A spin-1 Coulomb problem with Weyl spin–orbit coupling, in a Zeeman field

In effective atomic units, H = ½p² + 0.2S·p − 0.05S_z − 1/r, with spin-1 matrices S. Enclose E, the lowest level with J_z = L_z + S_z = −1, in the 3D continuum.

Bounds are rounded outwards (lower ones down, upper ones up), and each ε up to which W ≥ 0 is proved is rounded down. Gaps and percentages come from the printed numbers.

Without the attraction, H₀ has the lowest band ½p² − √((0.2p_x)² + (0.2p_y)² + (0.2p_z − 0.05)²). At its minimum the spin lies along the field, and the energy is E₀ = −0.2²/2 − 0.05 = −0.07.

Absorbing the coupling into a matrix gauge field costs at most (0.04 + 0.04)/2, so the diamagnetic inequality gives E ≥ −0.5 − 0.04 − 0.05 = −0.59. Giving 0.415p² to the attraction puts its lowest level in this sector, n = 1, at −0.5/0.83. Then the band of H₀ − 0.415p² starts at −0.2²/0.34 − 0.05 = −57/340. Together, E ≥ −0.7701. From above, the trial function e^(−λr) with nℓ, m, spin = 1s, 0, −1 has ⟨H⟩ = 0.5λ² − λ + 0.05, and λ = 1 gives E ≤ −0.45.

To prove E ≥ ε, show that H − ε has no negative eigenvalue. For a share t of the kinetic energy, write H − ε = [t(p² + λ²)/2 − 1/r] + W. The bracket is diagonal in the Sturmians, which are Coulomb functions with the common exponent λ and ⟨1/r⟩ = 1, here times i^ℓ. Its entries are tλn − 1, with n = radial nodes + ℓ + 1, so only the first few are negative. If W ≥ 0, then W ≥ WP(PWP)⁻¹PW for any projector P (Aronszajn), and with P on a few Sturmians that leaves a finite matrix. For one function φ, with w = ⟨s, Wφ⟩ on each Sturmian s, the determinant changes sign, so that one negative eigenvalue is lifted, if ⟨φ, Wφ⟩ + Σw²/(tλn − 1) < 0. Sturmians left out of a table have w = 0.

Take t = 0.76, λ = 1 and ε = −0.515. Then the band of H₀ − 0.38p² starts at −0.2²/0.48 − 0.05 = −2/15. That is at least ε + tλ²/2 = −0.135, so W ≥ 0. For the single Sturmian φ with nℓ, m, spin = 1s, 0, −1,
  Wφ = [0.24/r + 0.015 + 0.2S·p − 0.05S_z]φ.
The table has each operator's element between s and φ at λ = 1. By scaling, w is their sum with the weights 0.015, 0.2 and −0.05, plus 0.24 for s = φ.
s (nℓ, m, spin) | overlap | S·p | S_z | w | tλn − 1 | w²/(tλn − 1)
1s, 0, −1 | 1 | 0 | −1 | 0.3050 | −0.24 | −0.3876
2s, 0, −1 | −√2/2 | 0 | √2/2 | −0.04596 | 0.52 | 0.004062
2p, 0, −1 | 0 | −√2/2 | 0 | −0.1414 | 0.52 | 0.03845
2p, −1, 0 | 0 | √2/2 | 0 | 0.1414 | 0.52 | 0.03845
The last column and ⟨φ, Wφ⟩ = 0.3050 add up to −0.0016 < 0. That lifts the bracket's only negative entry, so E ≥ −0.515.

A mixture φ = Σ c·s does better, at t = 0.73, λ = 1 and ε = −0.494. Then the band of H₀ − 0.365p² starts at −0.2²/0.54 − 0.05 = −67/540. That covers ε + tλ²/2 = −0.129. With ⟨X⟩ for ⟨s, Xφ⟩ at λ = 1,
  w = ⟨s, Wφ⟩ = 0.27·n·c − 0.006⟨1⟩ + 0.2⟨S·p⟩ − 0.05⟨S_z⟩.
s (nℓ, m, spin) | c | ⟨1⟩ | ⟨S·p⟩ | ⟨S_z⟩ | w | tλn − 1 | w²/(tλn − 1)
1s, 0, −1 | 8 | 8.000 | −1.414 | −8.000 | 2.229 | −0.27 | −18.40
2s, 0, −1 | 0 | −5.657 | 0 | 5.657 | −0.2489 | 0.46 | 0.13
2p, 0, −1 | 1 | 2.000 | −5.657 | −2.000 | −0.5034 | 0.46 | 0.5509
2p, −1, 0 | −1 | −2.000 | 5.657 | 0 | 0.6034 | 0.46 | 0.7915
3s, 0, −1 | 0 | 0 | 0.8165 | 0 | 0.1633 | 1.19 | 0.022
3p, 0, −1 | 0 | −1.000 | 0 | 1.000 | −0.04400 | 1.19 | 0.0016
3p, −1, 0 | 0 | 1.000 | 0 | 0 | −0.006000 | 1.19 | 3.0e-5
3d, 0, −1 | 0 | 0 | −0.5774 | 0 | −0.1155 | 1.19 | 0.011
3d, −1, 0 | 0 | 0 | 1.000 | 0 | 0.2000 | 1.19 | 0.034
3d, −2, +1 | 0 | 0 | −1.414 | 0 | −0.2828 | 1.19 | 0.067
Here Σ cw = 16.73 and the last column sums to −16.79. Their total is negative, so E ≥ −0.494.

Now P takes all Sturmians with n ≤ N. The upper bound is Rayleigh–Ritz's in the same shells, with its own λ, and both are checked in interval arithmetic.
N | functions | λ | t | lower | upper | gap/binding | seconds, given λ
1 | 1 | 1 | 0.76 | −0.514 | −0.450 | 0.15 | 0.009
2 | 4 | 1 | 0.73 | −0.49198 | −0.4896 | 0.0056 | 0.01
3 | 10 | 1 | 0.73 | −0.4913190 | −0.491298 | 5.0e-5 | 0.009
5 | 31 | 1 | 0.73 | −0.4913127738 | −0.4913127694 | 1.0e-8 | 0.01
The binding energy obeys 0.4213127694 ≤ E₀ − E ≤ 0.4213127738, and relative gaps use its lower end. The earlier lower bounds fall short of the best upper one by 23% (diamagnetic inequality), 66% (shared kinetic energy), 5.6% (one-function projection) and 0.64% (mixture).

Perturbation theory from −1/2 adds 0.05 at first order, and −0.04 (ℓ = 1) at second order. Its total, −0.49000, is above the best upper bound by 0.31% of the binding energy.

At N = 3 and λ = 1, a small t leaves more Sturmians with tλn < 1, and a large t makes W ≥ 0 fail sooner:
t | 1/(tλ) | W ≥ 0 is proved up to ε = | lower
0.07 | 14.3 | −0.1066 | none found
0.2 | 5.00 | −0.1750 | none found
0.4 | 2.50 | −0.2834 | −0.491368
0.73 | 1.37 | −0.4891 | −0.4913190
0.86 | 1.16 | −0.6229 | −0.623

The best Ritz function's moments (uncertified), with the first trial's in brackets, are ⟨1/r⟩ ≈ 0.997 (1.00), ⟨r⟩ ≈ 1.51 (1.50), ⟨S·p⟩ ≈ −0.404 (0) and ⟨S_z⟩ ≈ −0.953 (−1.00). The weights of ℓ = 0, 1 and 2 are 0.92098, 0.07677 and 0.00225.

Other levels, bounded the same way:
sector | level | lower | upper | level − E ≥ | ≤
J_z = 1 | 1 | −0.58759 | −0.58758 | −0.09628 | −0.09626
J_z = 0 | 1 | −0.53962 | −0.53961 | −0.04831 | −0.04829
J_z = 2 | 1 | −0.21694 | −0.21693 | 0.27437 | 0.27439

Varying a factor on the coupling:
factor | E₀ | binding at least | at most
0.3 | −0.0518 | 0.40199 | 0.40200
0.7 | −0.0598 | 0.41067 | 0.41068
1 | −0.07 | 0.42131 | 0.42132
1.4 | −0.0892 | 0.44017 | 0.44018